Building the Kantorovich potential of six electrons on 9 sites of a triangular lattice

A finite lattice model has six electrons, at most two per site. Along two unit vectors at 60°, the sites are A (2,0), B (0,1), C (1,1), D (2,1), E (0,2), F (1,2), G (2,2), H (0,3), J (0,4):

     A
  B C D
   E F G
    H
     J

The Coulomb pair energy 36/r is rounded to w = 36, 21, 18, 14, 12, 10 at squared distances r² = 1, 3, 4, 7, 9, 12. A pair on one site has w = 70. The mean occupations are ρ = A 0.7, B 0.3, C 0.7, D 1.9, E 0.4, F 0.7, G 0.7, H 0.3, J 0.3. A plan is a mixture of configurations (lists of occupied sites) with these means, and V is the least mean repulsion of any plan. No quantum state with these occupations has less.

The pair energies are
   A  B  C  D  E  F  G  H  J
A 70 21 36 36 18 21 18 14 10
B    70 36 18 36 21 14 18 12
C       70 36 36 36 21 21 14
D          70 21 36 36 18 14
E             70 36 18 36 18
F                70 36 36 21
G                   70 21 18
H                      70 36
J                         70

Given any potential u on the sites, call a configuration's repulsion minus its sum of u its net energy. If c is the lowest of the 1554 net energies, averaging gives V ≥ c + Σ u_i ρ_i. Start from the Hartree potential Σ_j w_ij ρ_j, rounded: u = A 191, B 143, C 218, D 257, E 171, F 220, G 193, H 150, J 113. The lowest is ADDEFG, with c = 475 − 191 − 257 − 257 − 171 − 220 − 193 = −814, so V ≥ −814 + 1253.9 = 439.9.

If every lowest configuration has at most k electrons in a set S, but ρ(S) > k, raising u on S by δ gains δ(ρ(S) − k), until a fuller configuration ties. Each step scans many sets for an S with a large gain. It lists the configurations that are lowest, then one that ties with them soonest and its present net energy.
1. S = BCDEFHJ has ρ = 4.6 but gets 4 from ADDEFG. ACDDFH has 5 there, at 486 − 191 − 218 − 257 − 257 − 220 − 150 = −807, so δ = 7. Now u = (191, 150, 225, 264, 178, 227, 193, 157, 120), c = −842, V ≥ 444.1.
2. S = BJ has ρ = 0.6 but gets none from ACDDFH, ADDEFG. ACDDFJ has 1 there, at 452 − 191 − 225 − 264 − 264 − 227 − 120 = −839, so δ = 3. Now u = (191, 153, 225, 264, 178, 227, 193, 157, 123), c = −842, V ≥ 445.9.
3. S = BEHJ has ρ = 1.3 but gets 1 from ACDDFH, ACDDFJ, ADDEFG. ABDDFH has 2 there, at 417 − 191 − 153 − 264 − 264 − 227 − 157 = −839, so δ = 3. Now u = (191, 156, 225, 264, 181, 227, 193, 160, 126), c = −845, V ≥ 446.8.
4. S = ABCEFGHJ has ρ = 4.1 but gets 4 from ABDDFH, ACDDFH, ACDDFJ, ADDEFG, ADDEFJ, BCDDGH. ACDEFG has 5 there, at 441 − 191 − 225 − 264 − 181 − 227 − 193 = −840, so δ = 5. Now u = (196, 161, 230, 264, 186, 232, 198, 165, 131), c = −865, V ≥ 447.3.

The lowest configurations can now be mixed into ρ, and such a plan attains the bound:
probability | configuration | repulsion | sum of u
0.3 | ACDDFJ | 452 | 1317
0.3 | ADDEFG | 475 | 1340
0.3 | BCDDGH | 417 | 1282
0.1 | ACDEFG | 441 | 1306
Hence V = 0.3·452 + 0.3·475 + 0.3·417 + 0.1·441 = 447.3, which is 179.85 below the mean field, ½Σ_ij w_ij ρ_i ρ_j = 627.15. Relative to that 179.85, the gap was 4.1% initially, 1.8% after step 1, 0.78% after step 2 and 0.28% after step 3.

A state with this density exceeds V by its mean net energy above c. The next configurations are ABDDFJ (1 above), ACDDGH (1 above), BCDDFJ (1 above), CDDEGJ (1 above), ACDDEG (2 above) and ACDFGH (2 above), which ties with two others. So any state with this density, quantum or classical, whose repulsion is at most 447.4 has at least 90% of its probability on the seven lowest ones.